An exciton in a polarizable monolayer

The Rytova–Keldysh attraction with screening length r₀ = 25 is v = ∫₀^∞ e^(−t) dt/√(r² + 625t²). In excitonic units the relative motion in the continuum plane has H = −½∇² + V, with V = −v. Enclose E, the lowest level with angular momentum m = 1.

Bounds are rounded outwards (lower ones down, upper ones up), and coefficients so as to lower each tangent and raise the parabola. Gaps and percentages come from the printed numbers.

On radial functions, with measure r dr, H = −½(d²/dr² + (1/r)d/dr) + 0.5/r² + V. Near 0, v ≈ 0.04 ln(28.07/r) + 0.0016r, and far out v ≈ 1/r − 625/r³. Since V ≥ −1/r, the Coulomb level with no nodes, n = 3/2, gives E ≥ −1²/(2·1.5²) = −2/9. V is convex in 1/r, so it lies above its tangent at r = 8.6, −0.02767 − 0.2639/r. Hence E ≥ −0.02767 − 0.2639²/(2·1.5²) ≥ −0.04315. V is concave in r², so it lies below the parabola −0.0626 + 0.00009791r² that touches at r = 12. Its frequency is ω = √0.00019582, so E ≤ −0.0626 + 2ω ≤ −0.0346.

The positive function ψ = r (r + 7.8)^(1.794) exp(−0.27r) has
  Hψ/ψ = V − 0.03645 + 0.06/r + 0.82938/(r + 7.8) − 0.712218/(r + 7.8)².
Interval arithmetic shows that this exceeds −0.0401 everywhere, so by Barta's theorem E does too.
Some values, each from the unrounded v:
r | r·v | V | tangent | parabola | Hψ/ψ
0.3 | 0.0546 | −0.182 | −0.907 | −0.0626 | 0.0731
1 | 0.135 | −0.135 | −0.292 | −0.0625 | −0.0263
3 | 0.281 | −0.0938 | −0.116 | −0.0617 | −0.0395
6 | 0.419 | −0.0698 | −0.0717 | −0.0591 | −0.0399
8 | 0.485 | −0.0606 | −0.0607 | −0.0563 | −0.0399
10 | 0.538 | −0.0538 | −0.0541 | −0.0528 | −0.0399
20 | 0.705 | −0.0352 | −0.0409 | −0.0234 | −0.0398
30 | 0.793 | −0.0264 | −0.0365 | 0.0255 | −0.0394
60 | 0.906 | −0.0151 | −0.0321 | 0.290 | −0.0385

Temple's E ≥ ⟨H⟩ − variance/(ρ − ⟨H⟩) needs a floor ρ under all but one level of m = 1. The tangent at r = 16, with n = 5/2, gives −0.015 − 0.4122²/(2·2.5²) ≥ −0.0286. That is used as ρ. The trial φ = r (1 + 0.24r)exp(−0.24r) has Hφ = r (0.1152 − 0.006912r)exp(−0.24r) + Vφ, so ⟨H⟩ ≈ 0.01440 − 0.05424 = −0.03984, the first term being kinetic, with variance 2.91e-7. Subtracting 2.91e-7/0.0112 gives E ≥ −0.03987.

Lehmann's and Ritz's bounds from r (1 + αr)exp(−αr), with a geometric sequence of α chosen afresh in each row. The moments (uncertified) are Ritz's, and the variance is that of the mixture with the highest Temple bound. Gaps are relative to the binding at the best upper bound.
functions | first α | ratio | ⟨r⟩ | ⟨v⟩ | variance | lower | upper | gap/binding | seconds, given the α
1 | 0.24 | – | 11.3 | 0.0542 | 2.9e-7 | −0.039863 | −0.039836 | 6.8e-4 | 0.006
2 | 0.12 | 2 | 11.1 | 0.0545 | 2.5e-7 | −0.039863 | −0.039840 | 5.8e-4 | 0.008
3 | 0.28 | 1.2 | 11.1 | 0.0545 | 1.3e-7 | −0.0398498 | −0.0398408 | 2.3e-4 | 0.01
5 | 0.2 | 1.3 | 11.1 | 0.0544 | 1.8e-8 | −0.0398454 | −0.0398438 | 4.0e-5 | 0.01
8 | 0.2 | 1.3 | 11.1 | 0.0544 | 3.6e-10 | −0.039843923 | −0.039843890 | 8.3e-7 | 0.02

So −0.039843923 ≤ E ≤ −0.039843890. Half of the variance comes from r < 10 with one function, and from r < 0.29 with 8. Relative to the binding energy, the earlier lower bounds fall short of the best upper one by 458% (Coulomb), 8.3% (tangent) and 0.64% (Barta). With reduced mass 0.2 and mean permittivity 1, the units are 0.265 nm and 5440 meV, and the binding is about 217 meV.

Varying r₀:
r₀ | tangent | parabola | lower | upper
8.75 | −0.0807 | −0.0605 | −0.073732 | −0.073731
17.5 | −0.0541 | −0.0424 | −0.049681 | −0.049680
25 | −0.04315 | −0.0346 | −0.039844 | −0.039843
35 | −0.03459 | −0.02819 | −0.032051 | −0.032050
70 | −0.0214 | −0.01795 | −0.019957 | −0.019956